A donor in an oblate valley and a parabolic well

The masses along x, y and z are 1, 1 and 0.5. In effective atomic units H = ½p_x² + ½p_y² + p_z² + z² − 1/r. Enclose E, the lowest level with L_z = m = 1 and even parity under z → −z, in the 3D continuum.

Bounds are rounded outwards (lower ones down, upper ones up), and each ε up to which W ≥ 0 is proved is rounded down. Gaps and percentages come from the printed numbers.

Without the attraction the spectrum starts at E₀ = 1, the zero-point energy of the well.

Lowering every inverse mass to 1 and dropping the harmonic term leaves a Coulomb level with n = 2, so E ≥ −1/(2·1·2²) ≥ −0.1250. From above, the trial function r e^(−λr) with nℓ = 2p has ⟨H⟩ = 0.6λ² − 0.5λ + 1.5/λ², and λ = 1.4 gives E ≤ 1.2414.

To prove E ≥ ε, show that H − ε has no negative eigenvalue. For a share t of the kinetic energy, write H − ε = [t(p² + λ²)/2 − 1/r] + W. The bracket is diagonal in the Sturmians, which are Coulomb functions with the common exponent λ and ⟨1/r⟩ = 1. Its entries are tλn − 1, with n = radial nodes + ℓ + 1, so only the first few are negative. W is a sum of squares ‖Xψ‖². Projecting each Xψ on a few Sturmians can only lower it, and leaves a finite matrix (Bazley–Fox).

Take t = 1, λ = 0.4 and ε = 0.4199, so that W = 0.5|p_z − iz|² + 0.5z² + 0.0001 in this sector, where |X|² means X†X. Drop the last term, which is positive. Let c₁ to c₈ be ψ's coefficients on (nℓ) = 2p, 3p, 4p, 4f, 5p, 5f, 6p, 6f. The bracket is nonnegative on all others, and on these it gives
  −0.2c₁² + 0.2c₂² + 0.6c₃² + 0.6c₄² + c₅² + c₆² + 1.4c₇² + 1.4c₈².
Projected on n ≤ 4, the term in |p_z − iz|² adds
  21.01(c₁ − 1.612c₂ + 1.076c₃ + 2.303c₄ − 0.2766c₅ − 0.8413c₆ + 0.01005c₇ + 0.02633c₈)²
  + 35.47(c₂ − 2.018c₃ − 1.206c₄ + 1.461c₅ + 2.527c₆ − 0.3635c₇ − 0.9517c₈)².
The term in z² adds
  23.44(c₁ − (3/2)c₂ + (3√10/10)c₃ + (8√15/15)c₄ − (√5/10)c₅ − (2√30/15)c₆)²
  + 41.02(c₂ − (3√10/5)c₃ − 1.180c₄ + (3√5/5)c₅ + 2.295c₆ − (2√35/35)c₇ − (8√15/35)c₈)².
The sum has the diagonal 44.3, 184, 338, 321, 153, 471, 10.8, 65.7. Eliminating c₈ down to c₁ gives the pivots 65.7, 1.60, 34.4, 1.61, 35.3, 0.985, 0.519, 0.032. With no negative pivots, E ≥ 0.4199.

Now every square is projected on n ≤ N + 1 and ℓ ≤ max ℓ + 1. The upper bound is Rayleigh–Ritz's on n ≤ N, with its own λ, and both are checked in interval arithmetic.
N | max ℓ | functions | λ | t | lower | upper | gap/binding | seconds, given λ
2 | 1 | 1 | 1.2 | 0.21 | 0.730 | 1.25 | 2.7 | 0.09
3 | 2 | 2 | 1.5 | 0.15 | 0.746 | 1.16 | 2.1 | 0.1
4 | 3 | 4 | 1.3 | 0.16 | 0.780 | 0.95 | 0.87 | 0.1
6 | 5 | 9 | 1.5 | 0.12 | 0.7969 | 0.864 | 0.34 | 0.09
8 | 7 | 16 | 1.5 | 0.12 | 0.8024 | 0.829 | 0.14 | 0.09
11 | 10 | 30 | 2 | 0.078 | 0.8045 | 0.817 | 0.064 | 0.1
15 | 14 | 56 | 2 | 0.077 | 0.80533 | 0.8079 | 0.013 | 0.1
21 | 18 | 108 | 2.5 | 0.053 | 0.805462 | 0.80603 | 0.0029 | 0.2
29 | 22 | 198 | 3 | 0.038 | 0.805479 | 0.80561 | 6.7e-4 | 0.2
41 | 28 | 378 | 4 | 0.022 | 0.8054827 | 0.805497 | 7.4e-5 | 0.5
56 | 36 | 684 | 4 | 0.022 | 0.80548298 | 0.80548374 | 3.9e-6 | 2
The binding energy obeys 0.19451626 ≤ E₀ − E ≤ 0.19451702, and relative gaps use its lower end. The earlier lower bounds fall short of the best upper one by 478% (heaviest mass) and 198% (the worked projection).

At N = 29 and ε = 0.805479, W = 0.481(p_x² + p_y²) + 0.981|p_z − iz|² + 0.019z² + 0.004521. Without the term in p_x² + p_y², the bound is −0.5; without |p_z − iz|², the bound is 0.7994; without z², the bound is 0.7960.

Keeping only the lowest angular momenta, at N = 29 and the same λ, with t searched afresh:
max ℓ | its weight in ψ at N = 56 (uncertified) | lower | upper
1 | 0.7342 | 0.719 | 1.13
3 | 0.1830 | 0.791 | 0.93
5 | 0.0555 | 0.8015 | 0.854
7 | 0.0179 | 0.8039 | 0.828
9 | 0.0061 | 0.8048 | 0.816

At N = 29 and λ = 3, a small t leaves more Sturmians with tλn < 1, and a large t makes W ≥ 0 fail sooner:
t | 1/(tλ) | W ≥ 0 is proved up to ε = | lower
0.004 | 83.3 | 0.9800 | none found
0.009 | 37.0 | 0.9550 | none found
0.02 | 16.7 | 0.9000 | 0.8054803
0.038 | 8.77 | 0.8100 | 0.805479
0.075 | 4.44 | 0.6250 | 0.624

The best Ritz function's moments (uncertified), with the first trial's in brackets, are ⟨1/r⟩ ≈ 0.359 (0.700), ⟨x² + y²⟩ ≈ 14.5 (3.06), ⟨z²⟩ ≈ 0.492 (0.765), ⟨p_x² + p_y²⟩ ≈ 0.328 (1.57) and ⟨p_z²⟩ ≈ 0.508 (0.392).

Other levels, bounded the same way:
sector | level | lower | upper | level − E ≥ | ≤
m = 0, even in z | 1 | 0.27912 | 0.27918 | −0.52637 | −0.52630
m = 2, even in z | 1 | 0.9216 | 0.9240 | 0.1161 | 0.1186

Varying the coefficient of z²:
coefficient of z² | E₀ | binding at least | at most
0.16 | 0.4 | 0.17870 | 0.17871
0.64 | 0.8 | 0.19101 | 0.19102
1 | 1 | 0.19451 | 0.19452
2.56 | 1.6 | 0.20089 | 0.20106